Three strictly correlated electrons in a power-law cloud with a dome-shaped core

In continuous three-dimensional space, three electrons have a density ρ that is the sum of a part ∝ (1 − r²/4) for r < 2, holding 1, and a part ∝ (1 + r²/100)⁻⁴, holding 2. Pairs at distance d repel with w = exp(−d/2)/d. V is the least mean repulsion of any plan, a joint distribution of the 3 positions with density ρ.

Bounds on V are rounded outwards (lower ones down, upper ones up), and percentages come from the printed numbers unless stated otherwise.

A first bound uses only ∫r²ρ = 1·(12/7) + 2·100 = 1412/7. As Σ_{i<j} d² = 3Σ|r_i|² − |Σr_i|², the mean d² of the 3 pairs is at most 1·(1412/7) ≈ 202, and since w is falling and convex in d², V is at least 3 times w at that d²: V ≥ 0.00017.

Upper bounds. The mean number N(r) within r is 1, 2 at r = 1.85, 7.38. Cut ρ into 1200 thin shells of equal weight, deal them into 400 equally likely configurations, optimize each one's angles and rotate it at random. Placing electrons at N(r) = t, 1 + t, 2 + t for 0 < t < 1 gives V ≤ 0.022121, the zigzag t, 2 − t, 2 + t gives 0.012273, and annealing the deal gives 0.012269 (4 s).

Lower bounds. Suppose w ≥ g = u(r) + u(r′) + Σ_{l≤L} K_l(r, r′) P_l(cos θ) at all radii and mutual angles θ, where each kernel K_l is positive semidefinite. Summed over all pairs and self-pairs, its term is a sum of squared multipole moments, which average at least those of ρ (zero for l > 0). So V ≥ 2∫ρu + ½∬ρρK₀ − ½Σ∫ρK_l(r, r). A semidefinite program finds g in 18 radial splines, and interval arithmetic checks it everywhere, lowering it slightly where needed. Gaps to the best plan are relative to its repulsion:
L | unknowns | V ≥ | gap | time | g at r = r′ = 5
0 | 171 | 0.011284 | 8.0% | 6 s | 0.00067
1 | 342 | 0.012004 | 2.2% | 11 s | 0.00243 + 0.00415 cos θ
2 | 513 | no gain | 2.2% | 13 s | 0.00242 + 0.00416 cos θ
3 | 684 | no gain | 2.2% | 18 s | 0.00243 + 0.00410 cos θ + 0.00005 P₃
Terms of g under 0.000005 in size are left out.

So 0.012004 ≤ V ≤ 0.012269. What follows is uncertified. In the best plan, multipole fluctuations account for 67% of the unrounded gap (l = 0) and 7% (l = 1). The rest is any other l, w − g on the plan's pairs, and discretization.

The bound's derivative approximates the Kantorovich potential v = δV/δρ; a trap −v would balance the repulsion. The last three columns are averages over the best plan, for an electron at r and for the count within r:
r | N(r) | ρ | v − v(15) | outward force | distance to nearest neighbour | count's variance
0.89 | 0.20 | 0.061 | 0.0606 | 0.0027 | 7.1 | 0.16
1.4 | 0.62 | 0.040 | 0.0583 | 0.0065 | 5.8 | 0.23
1.7 | 0.90 | 0.022 | 0.0542 | 0.021 | 4.3 | 0.09
3.4 | 1.21 | 0.0010 | 0.0231 | 0.012 | 5.0 | 0.16
5 | 1.50 | 0.00066 | 0.0106 | 0.0046 | 6.3 | 0.25
6.4 | 1.80 | 0.00041 | 0.00563 | 0.0026 | 7.2 | 0.16
7.9 | 2.10 | 0.00023 | 0.00274 | 0.0014 | 8.1 | 0.11
9.8 | 2.40 | 0.00011 | 0.00101 | 0.00055 | 9.8 | 0.24
15 | 2.81 | 1.5×10⁻⁵ | 0 | 3.7×10⁻⁵ | 15 | 0.15

Some of the plan's configurations, as radii and angles from the outermost, with their repulsion before rounding:
8.2 at 0°, 6.7 at 102°, 0.70 at 107°: repulsion 0.00554
9.1 at 0°, 5.9 at 100°, 1.0 at 95°: repulsion 0.00582
11 at 0°, 5.0 at 101°, 1.3 at 84°: repulsion 0.00753
13 at 0°, 4.0 at 101°, 1.5 at 80°: repulsion 0.0122
18 at 0°, 2.6 at 98°, 1.7 at 82°: repulsion 0.0277